A one-dimensional cluster A₂BC with contact forces

The real line holds two bosons A of mass 1, one particle B of mass 4 and one particle C of mass 2. H = Σpᵢ²/2mᵢ + Σgᵢⱼδ(xᵢ − xⱼ) over six pairs (ħ = 1), where g(AA) = 1, g(AB) = 0, g(AC) = −1 and g(BC) = −1. Is A₂BC stable, and where is the bottom E of its spectrum?

Decimal bounds, including those on the margin of stability, are rounded outwards (lower ones down, upper ones up). Percentages come from the printed bounds.

A pair of reduced mass μ has the cusp exp(−κ|x|), with κ = −μg: κ(AA) = −1 × 1/2 = −1/2, κ(AB) = 0 × 4/5 = 0, κ(AC) = 1 × 2/3 = 2/3 and κ(BC) = 1 × 4/3 = 4/3. So AC is bound at −½ × 2/3 × 1 = −1/3 and BC is bound at −½ × 4/3 × 1 = −2/3.

Hall–Post: the internal kinetic energy is the sum of the pairs' relative ones with weights (mᵢ + mⱼ)/8, and each weight divides that pair's energy. Dropping the AA repulsion leaves E ≥ −2 × (1/3)/(3/8) − (2/3)/(3/4) = −8/3 ≥ −2.6667.

Barta: E is at least the least Hψ/ψ of any positive ψ. The product ψ of the six cusps cancels every δ, and decays in each gap at the rate a = Σκ of the pairs spanning it. With vᵢ = −∂ᵢ ln ψ/mᵢ, the six orderings up to reflection have
ordering | a | v | Hψ/ψ = −Σ½mv² | probability
AABC | 1/6, 4/3, 8/3 | −1/6, −7/6, −1/3, 4/3 | −1/72 − 49/72 − 2/9 − 16/9 = −97/36 | 1/20
AACB | 1/6, 4/3, 4/3 | −1/6, −7/6, 0, 1/3 | −1/72 − 49/72 − 2/9 = −11/12 | 1/10
ABAC | 1/6, 3/2, 8/3 | −1/6, −1/3, −7/6, 4/3 | −1/72 − 2/9 − 49/72 − 16/9 = −97/36 | 2/45
ABCA | 1/6, 3/2, 1/6 | −1/6, −1/3, 2/3, 1/6 | −1/72 − 2/9 − 4/9 − 1/72 = −25/36 | 32/45
ACAB | 1/6, 3/2, 4/3 | −1/6, −2/3, 1/6, 1/3 | −1/72 − 4/9 − 1/72 − 2/9 = −25/36 | 4/45
BAAC | 4/3, 3/2, 8/3 | −1/3, −1/6, −7/6, 4/3 | −2/9 − 1/72 − 49/72 − 16/9 = −97/36 | 1/180
The least value, in AABC, ABAC and BAAC, proves E ≥ −97/36 ≥ −2.6945. The probabilities go as 1/Πa, and averaging gives E ≤ −11/12 ≤ −0.9166.

The v need not be a gradient. Squaring ∂ᵢ + mᵢvᵢ proves E ≥ −max Σ½mv² whenever the separation speeds of two neighbours, before and after their exchange, add up to at least −2g: −2 for AA, 0 for AB, 2 for AC and 2 for BC. The optimum rounds to this, with v reversed and negated in mirror images.
ordering | v | Σ½mv²
AABC | 0, −0.8, −0.25, 0.9 | 1.255
AACB | −0.12, −1.12, −0.36, 0.49 | 1.2442
ABAC | −0.17, −0.22, −0.77, 0.92 | 1.2541
ABCA | −0.55, −0.39, 0.61, 0.92 | 1.25075
ACAB | −0.81, −0.68, 0.56, 0.4 | 1.26725
BAAC | −0.12, −0.07, −1.07, 0.8 | 1.2437
In ABCA, for instance, AB has 0.16 − 0.16 = 0 with BACA, BC has 1 + 1 = 2 with ACBA and CA has 0.31 + 1.69 = 2 with ABAC. Hence E ≥ −1.26725.

For an upper bound, let the rate in a gap depend freely on the two groups that it separates: a = 0.48 for A–ABC, 1.6 for B–A₂C, 2.3 for C–A₂B, 1.4 for A₂–BC and 1.8 for AB–AC.
ordering | probability | v | Σ½mv² | contacts Σga
AABC | 0.1206 | −0.48, −0.92, −0.225, 1.15 | 1.962 | 0.48 − 2.3 = −1.82
AACB | 0.1733 | −0.48, −0.92, −0.1, 0.4 | 0.8684 | 0.48 − 1.4 − 1.6 = −2.52
ABAC | 0.0938 | −0.48, −0.33, −0.5, 1.15 | 1.781 | −2.3
ABCA | 0.4494 | −0.48, −0.33, 0.66, 0.48 | 0.8838 | −1.8 − 0.48 = −2.28
ACAB | 0.1348 | −0.48, −0.66, 0.2, 0.4 | 0.8908 | −0.48 − 1.8 = −2.28
BAAC | 0.0281 | −0.4, −0.2, −0.5, 1.15 | 1.788 | 1.8 − 2.3 = −0.5
The unrounded entries give E ≤ −1.0963, and sums of 3, 8 and 24 such functions, with identical particles told apart and then symmetrized, give −1.1225, −1.1387 and −1.1431 (1.0 s).

Against E ≤ −1.1431, relative gaps are 133% for Hall–Post, 136% for Barta and 9.6% for the unrounded v, whose bound is −1.2523 (10 ms). Dropping the AA repulsion lowers that to −1.452. Uncertified, the optimum's multipliers (and the trial state) give probability 0.304 (0.400) to ABCA, 0.184 (0.178) to AACB and 0.201 (0.156) to AABC, the trial state's three likeliest orderings, while ⟨δ⟩ is 0.05 (0.15) for AA, 0.36 (0.41) for AB, 0.59 (0.54) for AC and 1.37 (1.36) for BC.

The same bound on the fragments gives thresholds of at least −1.0565 for A + ABC, −2/3 for A₂ + BC, at least −0.5359 for B + A₂C, −1/3 for AB + AC and 0 for C + A₂B. So A₂BC is stable, by at least 0.0866, or about 7.6% of |E|.